A moment bootstrap for the extended Hubbard model on the square lattice of columnar dimers at n = 1

Spin-½ electrons move on an infinite two-dimensional lattice with sites A and B in each cell. Each cell's bonds, with the far end's cell offset in brackets, are of three types:
  α (dimers): A–B, with t = 1, V = 3
  β (between dimers): B–A(1,0), with t = 0.5, V = 1.5
  γ (between dimers): A–A(0,1), B–B(0,1), with t = 0.5, V = 1.5
Each site has four bonds.

  H = Σ_bonds [−t T_ij + V q_i q_j] + Σ_sites (U/2) q_i²,

with T_ij = Σ_σ (c†_iσ c_jσ + h.c.) and q_i = n_i − 1. Here U = 4. There is n = 1 electron per site, and e is the ground-state energy per site. Which families of operators raise the lower bound on e most?

Bounds on e are rounded outwards (lower ones down, upper ones up). Gaps and percentages come from the rounded bounds.

For any operators O_a, the matrix ⟨O_a† O_b⟩ is positive semidefinite. The expectation values (moments) of a ground state averaged over the symmetries of H, particle–hole included, obey this. So the least energy of all symmetric moments that do, and that have the given density, is a lower bound, which a sum of squares certifies. Sites are named by position, so B10 is site B of cell (1,0). The equation of motion
  [c↑(A11), H] = −0.5 [c↑(B01) + c↑(A10) + c↑(A12)] + 4(n↓(A11) − ½) c↑(A11) − c↑(B11) + 1.5 [q(B01) + q(A10) + q(A12)] c↑(A11) + 3 q(B11) c↑(A11)
suggests which O to try.

Positive density matrices on single bonds, kept throughout, give e ≥ −3.5238. At that optimum the amplitudes g = ⟨c†_i↑ c_j↑⟩ around a site have Σg² = 4 × 0.472² ≈ 0.891, above Pauli's limit ⟨n↑⟩(1 − ⟨n↑⟩) = 0.500 × 0.500 ≈ 0.250. Operators are taken from windows: those of radius 0 to 2, counted in bonds, around the sites B00 A10 hold 2, 8 and 18 sites. Taking as O every c_i and c†_i in the largest window gives −2.7706. That optimum has Σg² = 2 × 0.232² + 2 × 0.212² ≈ 0.198. The site is empty, spin up, spin down or doubly occupied with probabilities 0.4715, 0.0285, 0.0285 and 0.4715, for which Cauchy–Schwarz allows 0.0285(√0.4715 + √0.4715)² ≈ 0.054, so no state has these moments. Adding b_iσ = (2n_i,−σ − 1)c_iσ gives −2.3819. With windows of radius 0, 1 and 2 this bound is −3.5238, −2.4611 and −2.3819.

Upper bounds come from trial states. Uncorrelated sites, filled at random so as to minimize just the on-site terms, have energy 0. A Hartree–Fock state in a doubled cell (densities that differ by up to 1.91 on equivalent sites) gives e ≤ −1.9486. Separate strips holding 7/8 of the bonds, in matrix-product states of bond dimension 50, give e ≤ −1.9153. A gap is the distance from a lower bound to −1.9486, relative to the energy 1.9486 gained over the uncorrelated sites.

Each round now tries every remaining family and keeps the best. One-site operators fill the window of radius 2, and the others that of radius 1, which has 9 bonds. Here a pair i, j is a bond; a triple i, j, k is any three connected sites; l is two bonds from i; S is the spin. Adjoints and all spin components are included. The 4-site ρ is the density matrix of the sites A00 B00 B01 A10. A ground state also has ⟨[H, O]⟩ = 0, which is tried for number-conserving O of low degree whose equation needs no new moments. Trials above a size limit were skipped. Each entry is the rise of the rounded lower bound, in percent of the distance 0.4333 from −2.3819 to the upper bound, and 0 stands for anything under 0.05.
family | new moments at first | round 1 | round 2 | round 3 | round 4
{n_i, n_i², S_i, c†_i c_j} | 138 | 58.6 | 6.4 | 2.5 | 0.6
{c_i c_i, c_i c_j} | 47 | 0 | 0 | 0 | 0
q_i c_j | 75 | 79.8 | kept | kept | kept
S_i c_j | 88 | 8.3 | 3.2 | 2.8 | kept
c†_i c_j c_j | 72 | 6.5 | 2.6 | 2.6 | 0.9
S_i S_j | 29 | 0 | 0 | 0 | 0
S_i b_j | 88 | 8.3 | 2.2 | 1.9 | 1.2
c†_i c_j c_k | 655 | 1.7 | 10.9 | kept | kept
c_i c_j c_k | 131 | 0 | 0 | 0.1 | 0
S_i c_l | 163 | 1.0 | 1.0 | 1.1 | not tried
S_i S_l | 55 | 0 | 0 | 0 | 0
4-site ρ | 456 | 74.0 | 6.3 | 1.7 | 0.8
⟨[H, O]⟩ = 0 | 0 | no equations | 0.1 | 1.0 | 0.2
Once q_i c_j is in, the gain from c†_i c_j c_k grows from 1.7% to 10.9%. Once c†_i c_j c_k is in, the gain from ⟨[H, O]⟩ = 0 grows from 0.1% to 1.0%. Most of what 4-site ρ offered in round 1 is also supplied by q_i c_j. Most of what {n_i, n_i², S_i, c†_i c_j} offered in round 1 is also supplied by q_i c_j.

In the ladder each row adds to those above it. The last columns are some uncertified means at one optimum. Sums and limits use their unrounded values.
added | moments | largest matrix | seconds for this solve alone | lower bound | gap | q_i² | T_ij on α | q_i q_j on α | T_ij on γ | q_i q_j on γ | Σg² | its Cauchy–Schwarz limit
bonds only | 19 | 4 | <0.1 | −3.5238 | 81% | 0.665 | 1.888 | −0.665 | 1.888 | −0.665 | 0.891 | 0.223
c_i | 31 | 18 | <0.1 | −2.7706 | 42% | 0.943 | 0.928 | −0.943 | 0.850 | −0.943 | 0.198 | 0.054
b_i | 57 | 36 | <0.1 | −2.3819 | 22% | 0.818 | 1.141 | −0.818 | 0.447 | −0.818 | 0.131 | 0.149
q_i c_j | 132 | 54 | <0.1 | −2.0363 | 4.5% | 0.922 | 0.657 | −0.909 | 0.279 | −0.878 | 0.042 | 0.072
c†_i c_j c_k | 861 | 150 | 1 | −1.9889 | 2.1% | 0.939 | 0.581 | −0.921 | 0.253 | −0.891 | 0.034 | 0.058
S_i c_j | 1019 | 168 | 2 | −1.9767 | 1.4% | 0.940 | 0.554 | −0.923 | 0.232 | −0.897 | 0.030 | 0.057
S_i b_j | 1316 | 186 | 4 | −1.9713 | 1.2% | 0.942 | 0.558 | −0.924 | 0.221 | −0.898 | 0.029 | 0.055
A spin with four neighbours has Σ_j S_i·S_j ≥ −1.5. In the row 'b_i', a site holds a spin with probability 0.182, which allows −0.273, yet the sum is −0.292. The later rows respect this to 0.01.

From the bound −1.9713 after round 4, leaving out q_i c_j costs 0.1735; c†_i c_j c_k costs 0.0462; c_i costs 0.0301; S_i c_j costs 0.0094; b_i costs 0.0054; S_i b_j costs 0.0054.

The gap 0.0227 of the best bound splits among the terms of H by the difference of their uncertified means:
term | coefficient per site | mean in the bound | in the best trial state | part of the gap
q_i² | 2 | 0.9420 | 0.9559 | 0.0278
T_ij on α bonds | −0.5 | 0.5579 | 0.4820 | 0.0380
q_i q_j on α bonds | 1.5 | −0.9243 | −0.9408 | −0.0248
T_ij on β bonds | −0.25 | 0.2427 | 0.1988 | 0.0110
q_i q_j on β bonds | 0.75 | −0.8956 | −0.9167 | −0.0158
T_ij on γ bonds | −0.5 | 0.2212 | 0.1928 | 0.0142
q_i q_j on γ bonds | 1.5 | −0.8979 | −0.9164 | −0.0278
These approximate parts add up to 0.0226.

Result: −1.9713 ≤ e ≤ −1.9486, a gap of 1.2%.